Weighted cluster bounds for the spinless t–V model on the simple cubic lattice at n = 1/3

Spinless fermions move on an infinite three-dimensional lattice. The bond vectors, in the lattice basis, are (1,0,0), (0,1,0), (0,0,1). Each site has six bonds.

  H = Σ_bonds [−t T_ij + V n_i n_j],

with T_ij = c†_i c_j + h.c. and n_i = c†_i c_i. Here t = 1 and V = 6. There are n = 1/3 fermions per site, and e is the ground-state energy per site. How well do clusters of 2 to 14 sites bound e from below?

Bounds are rounded outwards (lower ones down, upper ones up), and a tiny safety margin can shift even round values. Unless stated otherwise, gaps and percentages come from the printed numbers.

Single bonds. First write H as a sum of two-site operators h.
  3 per cell: h = −T_12 + 6 n_1 n_2. With N = 0 to 2 fermions the lowest levels are 0, −1 and 6.
A bond holds N = 2/3 on average, and the cheapest mixture has N = 0 and 1, with weights 1/3 and 2/3, so e ≥ 3 × [1/3 × (0) + 2/3 × (−1)] = −2.0000.

Upper bounds come from trial states. Uncorrelated sites, filled at random, have energy 2. A Hartree–Fock state in a tripled cell (densities that differ by up to 0.94 on equivalent sites) gives e ≤ −0.1609. Separate rods holding 13/18 of the bonds, in matrix-product states of bond dimension 50, give e ≤ 0.2645. A gap is the distance from a lower bound to −0.1609, relative to the energy 2 + 0.1609 = 2.1609 gained over the uncorrelated sites.

Anderson's clusters. Averaging a ground state over the lattice's symmetries keeps its energy and gives equivalent terms equal means. So if a cluster operator h has the same total coefficient, for each type of term, as one cell of H − μ Σ n_i, then e − (1/3)μ = ⟨h⟩, which is at least the lowest level λ of h over all sectors of particle number. Each bound has its own best μ, and a cluster's means refer to a mixture of the lowest states of h with the right density. The table gives the lower bound on e when each total is shared equally, and when the shares are optimized. Sites are named by position, so 100 is the site at (1,0,0).
row | sites | shape | bonds | largest sector | equal weights | optimized | gap | seconds
(a) | 000 001 010 | path | 2 | 3 | −2.1214 | −2.0001 | 85% | <0.1
(b) | 000 001 010 011 | 4-ring | 4 | 6 | −1.1514 | −1.1514 | 46% | <0.1
(c) | 000 001 010 100 | star | 3 | 6 | −1.4843 | −1.4529 | 60% | <0.1
(d) | 000 001 010 011 100 | 4-ring, one dangling site | 5 | 10 | −1.2474 | −1.0555 | 41% | <0.1
(e) | 001 010 011 012 021 | star | 4 | 10 | −1.2033 | −1.1902 | 48% | <0.1
(f) | 000 001 010 011 100 101 | two 4-rings | 7 | 20 | −1.1921 | −0.9022 | 34% | 0.1
(g) | 001 010 011 012 021 111 | star | 5 | 20 | −1.0373 | −1.0304 | 40% | <0.1
(h) | 000 001 010 011 100 101 110 | three 4-rings | 9 | 35 | −0.8760 | −0.8079 | 30% | 0.1
(i) | 011 101 110 111 112 121 211 | star | 6 | 35 | −0.9247 | −0.9206 | 35% | 0.1
(j) | 000 001 010 011 100 101 110 111 | six 4-rings | 12 | 70 | −0.6312 | −0.6312 | 22% | <0.1
(k) | 011 012 101 110 111 112 121 211 | 4-ring, four dangling sites | 8 | 70 | −0.9847 | −0.7948 | 29% | 0.1
(l) | 000 001 002 010 011 100 101 110 111 | six 4-rings, one dangling site | 13 | 126 | −0.7904 | −0.6175 | 21% | 0.1
(m) | 010 011 012 101 110 111 112 121 211 | two 4-rings, three dangling sites | 10 | 126 | −0.9740 | −0.7065 | 25% | 0.2
(n) | 000 001 002 010 011 012 100 101 110 111 | seven 4-rings | 15 | 252 | −0.7635 | −0.6056 | 21% | 0.4
(o) | 010 011 012 021 101 110 111 112 121 211 | three 4-rings, two dangling sites | 12 | 252 | −0.9439 | −0.6464 | 22% | 0.3
(p) | 000 001 002 010 011 012 100 101 102 110 111 112 | eleven 4-rings | 20 | 924 | −0.6621 | −0.5660 | 19% | 0.7
(q) | 011 012 101 102 110 111 112 113 121 122 211 212 | four 4-rings, two dangling sites | 15 | 924 | −0.9276 | −0.5836 | 20% | 0.8
(r) | 000 001 002 010 011 012 021 100 101 102 110 111 112 121 | twelve 4-rings | 23 | 3432 | −0.7083 | −0.5471 | 18% | 4
(s) | 010 011 012 021 101 110 111 112 120 121 122 131 211 221 | six 4-rings, two dangling sites | 19 | 3432 | −0.8419 | −0.5522 | 18% | 7
With equal weights (d), (e), (f), (k), (l), (m), (n), (o), (p), (q), (r) and (s) each lose to some smaller cluster. Optimized, (l) with 9 sites beats every equal-weight row.

Number the sites as listed, from 1. Row (c) has bonds 12 13 14. Its optimized weights, at μ = 1.61, round to
  h = −3(T_12 + T_13 + T_14)/3 + 18(n_1 n_2 + n_1 n_3 + n_1 n_4)/3 + 0.15 n_1 − 1.76(n_2 + n_3 + n_4)/3.
With 0, 1, 2, … fermions the lowest levels are about 0.00, −1.989, −1.59, −1.991, 16.39. The proved minimum gives e ≥ −1.9914 + 1.61 × 1/3 ≥ −1.4548. A separate certificate, not shown, has less rounded coefficients, and its own minimum over all particle numbers gives −1.4529.

Row (d) has bonds 12 13 15 24 34. Its optimized weights, at μ = 2.98, round to
  h = −1.55(T_12 + T_13)/2 − 0.46 T_15 − 0.99(T_24 + T_34)/2 + 7.23(n_1 n_2 + n_1 n_3)/2 + 3.35 n_1 n_5 + 7.42(n_2 n_4 + n_3 n_4)/2 − 0.56 n_1 − 1.64(n_2 + n_3)/2 − 0.68 n_4 − 0.1 n_5.
The levels are about 0.00, −2.049, −2.049, −2.049, 4.65, 15.02. The proved minimum gives e ≥ −2.0493 + 2.98 × 1/3 ≥ −1.0560. A separate certificate with less rounded coefficients gives −1.0555.

Row (f) has bonds 12 13 15 24 26 34 56. Its optimized weights, at μ = 2.73, round to
  h = −0.99 T_12 − 1.58(T_13 + T_15 + T_24 + T_26)/4 − 0.43(T_34 + T_56)/2 + 1.79 n_1 n_2 + 13.93(n_1 n_3 + n_1 n_5 + n_2 n_4 + n_2 n_6)/4 + 2.28(n_3 n_4 + n_5 n_6)/2 − 1.12(n_1 + n_2)/2 − 1.61(n_3 + n_4 + n_5 + n_6)/4.
The levels are about 0.00, −1.811, −1.813, −1.812, 0.39, 6.02, 15.27. The proved minimum gives e ≥ −1.8131 + 2.73 × 1/3 = −0.9031. A separate certificate with less rounded coefficients gives −0.9022.

Row (l) has bonds 12 14 16 23 25 27 45 48 59 67 68 79 89. In its certificate, at μ = 2.21, h is the sum over rows of the coefficient times the average of the operators.
operators | equal share | mean at equal shares (uncertified) | optimized coefficient, rounded
T_ij, total −3:
  T_12, T_25, T_27 | 3/13 | 0.09 | −0.82
  T_14, T_16, T_45, T_59, T_67, T_79 | 6/13 | 0.41 | −1.44
  T_23 | 1/13 | 0.56 | −0.08
  T_48, T_68, T_89 | 3/13 | 0.24 | −0.66
n_i n_j, total 18:
  n_1 n_2, n_2 n_5, n_2 n_7 | 3/13 | 0.01 | 4.52
  n_1 n_4, n_1 n_6, n_4 n_5, n_5 n_9, n_6 n_7, n_7 n_9 | 6/13 | 0.005 | 8.85
  n_2 n_3 | 1/13 | 0.01 | 0.75
  n_4 n_8, n_6 n_8, n_8 n_9 | 3/13 | 0.01 | 3.88
n_i, total −2.21:
  n_1, n_5, n_7 | 1/3 | 0.26 | −0.88
  n_2 | 1/9 | 0.13 | −0.29
  n_3 | 1/9 | 0.87 | −0.02
  n_4, n_6, n_9 | 1/3 | 0.37 | −0.79
  n_8 | 1/9 | 0.10 | −0.23
The levels are about 0.00, −1.01, −1.356, −1.353, −1.355, −1.357, 2.53, 6.34, 10.55, 15.79. The proved minimum gives e ≥ −1.3566 + 2.21 × 1/3 ≥ −0.6200. A separate certificate with less rounded coefficients gives −0.6175. Equal weights let ⟨n_3⟩ exceed ⟨n_8⟩ by 0.77, and the optimum brings both to about 0.33.

Reweighting (l) gains 0.1729, or 27% of its gap at equal weights. By the unrounded bounds of separate runs, reweighting only n_i gives 81% of that gain, only T_ij gives 61% and only n_i n_j gives 3%. Reweighting all but n_i gives 69%, all but T_ij gives 85% and all but n_i n_j gives 99%.

The gap 0.4566 of (l) splits among the terms of H by the difference of their uncertified means:
term | coefficient per site | mean in the bound | in the best trial state | part of the gap
T_ij | −3 | 0.25258 | 0.10423 | 0.445
n_i n_j | 18 | 0.00779 | 0.00843 | 0.012

Result: −0.5471 ≤ e ≤ −0.1609, a gap of 18%. The lower bound comes from row (r), by a separate certificate that is not shown.